An expectation value from energy bounds for a Coulomb-plus-quadratic potential in three dimensions

(a) A particle in three dimensions has H = −∇² + V with V = r² − 6/r (ħ²/2m = 1). E₀ is its lowest energy with angular momentum ℓ = 1. Enclose ⟨r²⟩₀, the average in the eigenstate of energy E₀.
(b) As in (a), with V = 2r² − 6/r.

Bounds are rounded outwards (lower ones down, upper ones up). Gaps and percentages come from the rounded numbers as printed.

(a) Writing ψ = rYf(r), with Y a spherical harmonic, makes f a radial function in 5 dimensions, with ∇²f = f″ + 4f′/r and weight r⁴.

If H + λO ≥ e, then E₀ + λ⟨O⟩₀ ≥ e. With an upper bound on E₀, each sign of λ bounds ⟨O⟩₀ from one side. Here O = r². Take f = (1 + 4r)φ with φ = e^(−3r), so that f′/φ = 1 − 12r. Averaging over the normalized φ², ⟨rⁿ⁺¹⟩/⟨rⁿ⟩ = (n + 5)/6, so ⟨1/r⟩ = 3/2, ⟨r⟩ = 5/6, ⟨r²⟩ = 5/6, ⟨r³⟩ = 35/36 and ⟨r⁴⟩ = 35/27. Then
  norm = ⟨16r² + 8r + 1⟩ = 40/3 + 20/3 + 1 = 21
  kinetic = ⟨144r² − 24r + 1⟩ = 120 − 20 + 1 = 101
  potential = ⟨16r⁴ + 8r³ + r² − 96r − 48 − 6/r⟩ = 560/27 + 70/9 + 5/6 − 80 − 48 − 9 = −5813/54
and E₀ ≤ (101 − 5813/54)/21 = −359/1134 < −0.316. That decimal is used below.

For real W(r), integrating ‖f′ + Wf‖² by parts gives H = A†A + U, with A = d/dr + W and U = V + div W − W², where div W = W′ + 4W/r (it is enough to treat f that vanish near r = 0). As A†A ≥ 0, H ≥ inf U, and a number lies under U if the difference can be written with no negative term.

With λ = 1/2, V becomes 3r²/2 − 6/r. For W = 9r/10 + 37/30 + 3/(40r),
  div W = 9/2 + 74/(15r) + 9/(40r²) and W² = 81r²/100 + 111r/50 + 2981/1800 + 37/(200r) + 9/(1600r²)
  U = 69r²/100 − 111r/50 + 5119/1800 − 751/(600r) + 351/(1600r²)
  r²(U − 11/40) = 69r⁴/100 − 111r³/50 + 578r²/225 − 751r/600 + 351/1600 = (r − 1/2)²[(69/100)(r − 51/46)² + 31/1840] + (1/720)(r − 3/2)² ≥ 0
so H + (1/2)O ≥ 11/40 > 0.27. Hence ⟨O⟩₀ ≥ (11/40 + 0.316)/(1/2) = 591/500 > 1.18.

With λ = −1/3, V becomes 2r²/3 − 6/r. For W = 14r/25 + 63/50 + 17/(200r),
  div W = 14/5 + 126/(25r) + 51/(200r²) and W² = 196r²/625 + 882r/625 + 4207/2500 + 1071/(5000r) + 289/(40000r²)
  U = 662r²/1875 − 882r/625 + 2793/2500 − 5871/(5000r) + 9911/(40000r²)
  r²(U + 22/25) = 662r⁴/1875 − 882r³/625 + 4993r²/2500 − 5871r/5000 + 9911/40000 = (r − 17/12)²[(662/1875)(r − 7/12)² + 2r/1875 + 1523/459000] + 839r²/765000 + 23r/162000 ≥ 0
so H − (1/3)O ≥ −22/25 = −0.88. Hence ⟨O⟩₀ ≤ (−22/25 + 0.316)/(−1/3) = 423/250 < 1.70.

So 1.18 ≤ ⟨r²⟩₀ ≤ 1.70, a gap of 48% of the observable's standard deviation (1.08). Numerically (uncertified) ⟨r²⟩₀ ≈ 1.426. On the same scale the lower bound misses it by 23%, and the upper by 25%.

(b) Take f = (1 + 5r)φ with φ = e^(−10r/3), so that f′/φ = 5/3 − 50r/3. Averaging over the normalized φ², ⟨rⁿ⁺¹⟩/⟨rⁿ⟩ = 3(n + 5)/20, so ⟨1/r⟩ = 5/3, ⟨r⟩ = 3/4, ⟨r²⟩ = 27/40, ⟨r³⟩ = 567/800 and ⟨r⁴⟩ = 1701/2000. Then
  norm = ⟨25r² + 10r + 1⟩ = 135/8 + 15/2 + 1 = 203/8
  kinetic = ⟨2500r²/9 − 500r/9 + 25/9⟩ = 375/2 − 125/3 + 25/9 = 2675/18
  potential = ⟨50r⁴ + 20r³ + 2r² − 150r − 60 − 6/r⟩ = 1701/40 + 567/40 + 27/20 − 225/2 − 60 − 10 = −2489/20
and E₀ ≤ (2675/18 − 2489/20)/(203/8) = 8698/9135 < 0.953. That decimal is used below.

With λ = 1, V becomes 3r² − 6/r. For W = 7r/5 + 23/20 + 9/(100r),
  div W = 7 + 23/(5r) + 27/(100r²) and W² = 49r²/25 + 161r/50 + 3149/2000 + 207/(1000r) + 81/(10000r²)
  U = 26r²/25 − 161r/50 + 10851/2000 − 1607/(1000r) + 2619/(10000r²)
  r²(U − 189/100) = 26r⁴/25 − 161r³/50 + 7071r²/2000 − 1607r/1000 + 2619/10000 = (26/25)(r² − 161r/104 + 1/2)² + 161r²/52000 + 3r/1000 + 19/10000 ≥ 0
so H + O ≥ 189/100 = 1.89. Hence ⟨O⟩₀ ≥ (189/100 − 0.953) = 937/1000 = 0.937.

With λ = −1, V becomes r² − 6/r. For W = r/2 + 3/2,
  div W = 5/2 + 6/r and W² = r²/4 + 3r/2 + 9/4
  U = 3r²/4 − 3r/2 + 1/4
  U + 1/2 = 3r²/4 − 3r/2 + 3/4 = (3/4)(r − 1)² ≥ 0
so H − O ≥ −1/2 = −0.5. Hence ⟨O⟩₀ ≤ (−1/2 − 0.953)/(−1) = 1453/1000 = 1.453.

So 0.937 ≤ ⟨r²⟩₀ ≤ 1.453, a gap of 63% of the observable's standard deviation (0.822). Numerically (uncertified) ⟨r²⟩₀ ≈ 1.1187. On the same scale the lower bound misses it by 22%, and the upper by 41%.